Delsarte–Yudin bounds for 256 particles on the sphere S²⁰ with the logarithmic repulsion −ln r

N = 256 classical particles lie on the unit sphere in ℝ²¹, and r is the chord between two. The energy E sums −ln r over all 32640 pairs, and E₀ is its minimum.

Bounds are rounded outwards (lower ones down, upper ones up). Gaps come from the printed bounds.

With t = x·y = 1 − r²/2, a pair has f(t) = −½ ln(2 − 2t). The zonal polynomials of S²⁰ are P₁ = t, P₂ = (21t² − 1)/20, P₃ = (23t³ − 3t)/20, P₄ = (575t⁴ − 138t² + 3)/440, P₅ = (135t⁵ − 50t³ + 3t)/88, … By the addition theorem, each structure factor S_k = 1 + (1/128) Σ_pairs P_k(t) is a sum of squares. For h = Σ c_k P_k,
E = 32768 c₀ − 128 h(1) + Σ_pairs (f − h) + 128 Σ_(k≥1) c_k S_k,
so E₀ ≥ 32768 c₀ − 128 h(1) if h ≤ f and c₁, c₂, … ≥ 0.

Where should h touch f? The uniform moments are ⟨t^j⟩ = 0, 1/21, 0, 1/161, 0, … If S₁ to S_m vanished, a particle's 255 partners would have Σ t^j = 256⟨t^j⟩ − 1 = −1, 235/21, −1, 95/161, −1, … up to j = m. Rule m, the Gauss or Radau quadrature for these sums, puts w partners at each root t of a polynomial. As f's derivatives are nonnegative, its Hermite interpolant there is an h ≤ f. Each has c_k ≥ 0, and proves E₀ ≥ 128 Σ w f. The last column is the rule's own 1 + Σ w P_(m+1)(t), which no real configuration can make negative. All entries are calculated from the unrounded t and w.
m | polynomial | t (w) | f(t) | lower bound | S_(m+1)
1 | 255t + 1 | −0.004 (255) | −0.3485 | −11377 | −12
2 | (t + 1)(2667t − 107) | −1 (10.8), 0.040 (244.2) | −0.6931, −0.3261 | −11152 | −11
3 | 2457t² + 210t − 107 | −0.256 (104.27), 0.170 (150.73) | −0.4604, −0.2532 | −11031.12 | −0.023
4 | (t + 1)(2461t² + 206t − 107) | −1 (0.02), −0.255 (104.7), 0.171 (150.28) | −0.6931, −0.4600, −0.2529 | −11030.98 | 1.4
At m = 5, 46t³ + 2415t² + 204t − 105 has a root outside (−1, 1). Rule 4 has S₆ = 1.4, S₇ = 0.85, S₈ = 0.92, S₉ = 1.0, S₁₀ = 1.0, and nothing negative up to k = 18, so by duality those degrees add nothing.

For an explicit h of degree 4, round the nodes to −1, −0.3, −0.3, 0.2, 0.2 (doubled where h is tangent). Calculated unrounded and shown to 7 decimals, f's divided differences are
order 0: −0.6931472, −0.4777557, −0.4777557, −0.2350018, −0.2350018
order 1: 0.3077021, 0.3846154, 0.4855078, 0.625
order 2: 0.1098761, 0.2017849, 0.2789844
order 3: 0.0765906, 0.154399
order 4: 0.0648403
h = −0.6931472 + 0.3077021(t + 1) + 0.1098761(t + 1)(t + 0.3) + 0.0765906(t + 1)(t + 0.3)² + 0.0648403(t + 1)(t + 0.3)²(t − 0.2)
= −0.3467562 + 0.5002762t + 0.256412t² + 0.1673671t³ + 0.0648403t⁴
= −0.3341434 + 0.5221067 P₁ + 0.2590226 P₂ + 0.1455366 P₃ + 0.049617 P₄.
Here f − h = (t + 1)(t + 0.3)²(t − 0.2)² f⁽⁵⁾(ξ)/120 ≥ 0, h(1) = 0.6421395 and E₀ ≥ −11031.5.

The best of 13 numerical descents has, numerically, 256 inequivalent sites, with t from −0.492 to 0.339. Its verified energy gives −11030.98 ≤ E₀ ≤ −11026.90. Random positions average −10894.0, so the correlation energy (the amount that the upper bound saves) is 132.9. Relative to the correlation energy, the gap is 263% at degree 1, 94% at 2, 3.2% at 3 and 3.1% at 4.

Of the remaining gap of 4.08, Σ (f − h) supplies 44.0% (all shares are uncertified, and from unrounded values). Here the trial's pairs are assigned to the relaxed optimum's nearest shell in t:
r | partners, relaxed | partners, trial | share of gap
1.288 | 150 | 151.48 | 30.2%
1.584 | 105 | 103.52 | 13.8%
2.000 | 0.023 | 0 | 0%
The S_k supply 56.0%. Forbidding P_k at degree 4 adds the last column to the relative gap. A 0 means zero within the solvers' tolerance.
k | c_k | relaxed S_k | trial S_k | share of gap | loss
1 | 0.522 | 0 | 0 | 0% | 4000%
2 | 0.257 | 0 | 5.2×10⁻⁵ | under 0.1% | 260%
3 | 0.144 | 0 | 0.0043 | 2.0% | 90%
4 | 0.0498 | 0 | 0.34 | 54.0% | 0.11%

No slack term can exceed the gap, so a ground state has S₁ ≤ 4.08/(128c₁) ≤ 0.062, or |Σx| ≤ 4.0.